Casimir inequalities for the spin-(5/2, 5/2, ½, ½) Heisenberg polyacene strip

Each cell n ∈ ℤ has spins aₙ, bₙ, cₙ and dₙ of lengths 5/2, 5/2, ½ and ½ (ħ = 1), and

H = Σₙ [4 (aₙ·cₙ + bₙ·dₙ + cₙ·aₙ₊₁ + dₙ·bₙ₊₁) + 3 aₙ·bₙ].

Bound the ground-state energy per cell, e, in exact rationals by adding angular momenta.

Bounds and percentage ranges are rounded outwards (lower ends down, upper ends up), but a fraction's decimal after ≈ is rounded to the nearest. The gap and percentages come from the printed bounds.

Averaged over n, let x = ⟨aₙ·cₙ + bₙ·dₙ + cₙ·aₙ₊₁ + dₙ·bₙ₊₁⟩/4 and y = ⟨aₙ·bₙ⟩, so that e = 16x + 3y. A block here is two groups of spins, with one coupling inside each and one between them. The pairs in a group of total length A add up to [A(A + 1) − Σs(s + 1)]/2, and groups of lengths A ≥ B have a scalar product in [−B(A + 1), AB]. A block's lowest level, averaged over its images under the lattice's symmetries, is a linear inequality on the means, and a linear program combines these.

Single bonds give x ≥ −7/4 and y ≥ −35/4, so e ≥ −28 − 105/4 = −217/4 = −54.25.

Blocks of three spins:
- c₁·(a₁ + a₂) ≥ −½×(5 + 1), so x ≥ −3/2 (the last optimum had −7/4).
- a₁·(b₁ + c₁) ≥ −5/2×(3 + 1), so x + y ≥ −10 (was −21/2).
Then e = 13x + 3(x + y) ≥ −39/2 − 30 = −99/2 = −49.5. An optimal point is x = −3/2, y = −17/2.

Blocks of four spins:
- a₂·(c₁ + b₂ + c₂) ≥ −5/2×(7/2 + 1), so 2x + y ≥ −45/4 (was −23/2).
Then e = 10x + 3(2x + y) ≥ −15 − 135/4 = −195/4 = −48.75. An optimal point is x = −3/2, y = −33/4. Such blocks of five or six gain nothing in x and y alone.

All two-group blocks of up to six among seven consecutive spins (ordered a₁, b₁, c₁, d₁, a₂, …), with 10 unknowns, stay at −195/4.

From above, take products of blocks in which two groups at full length are coupled to their least total spin. The projection theorem gives the moments, and a bond between blocks has their product. Periods of 1 and 2 cells were searched.
- Single spins, repeated every cell: point a₁, d₁ up and b₁, c₁ down. Then x = −5/4 and y = −25/4, so e ≤ −155/4 = −38.75.
- Pairs: nothing lower was found.
- Up to five spins, repeated every two cells: couple d₁ + a₂ + d₂ (spin 7/2) with b₂ to total spin 1, pointing down, so that, for example, ⟨a₂·b₂⟩ = −225/28, ⟨d₁·b₂⟩ = −45/28, ⟨aᶻ₂⟩ = −45/28, ⟨dᶻ₁⟩ = −9/28 and ⟨bᶻ₂⟩ = 5/4; likewise c₂ + b₃ + c₃ with a₃, pointing up. Then x = (−4×45/28 − 4×405/784)/8 = −1665/1568 and y = −225/28, so e ≤ −8055/196 ≈ −41.0969.

Numerically, locally translation-invariant density matrices on 7 spins certify e ≥ −47.312 (5 s for the best cluster tried), and a matrix-product state of bond dimension 32 certifies e ≤ −46.149 (2 s). The gap between the rational bounds −195/4 and −8055/196 is 7.65, about 17% of |e| ≈ 46.149. By the numerical bounds, the rational lower bound's own error is 18 to 34% of that gap.

The matrix-product state has x = −1.4082 and y = −7.8728 (uncertified). Its excess over −195/4, which includes its own error, is the sum of each inequality's slack times its multiplier:

inequality | slack | multiplier | product
x ≥ −3/2 | 0.0918 | 10 | 0.9180
2x + y ≥ −45/4 | 0.5608 | 3 | 1.6824

These products, from the rounded means, add up to 2.6004.

With coupling J on the y bonds, e = 16x + Jy. The inequalities above give:

J | optimal x, y | e ≥
0 to 8 | −3/2, −33/4 | −24 − (33/4)J
8 to 16 | −5/4, −35/4 | −20 − (35/4)J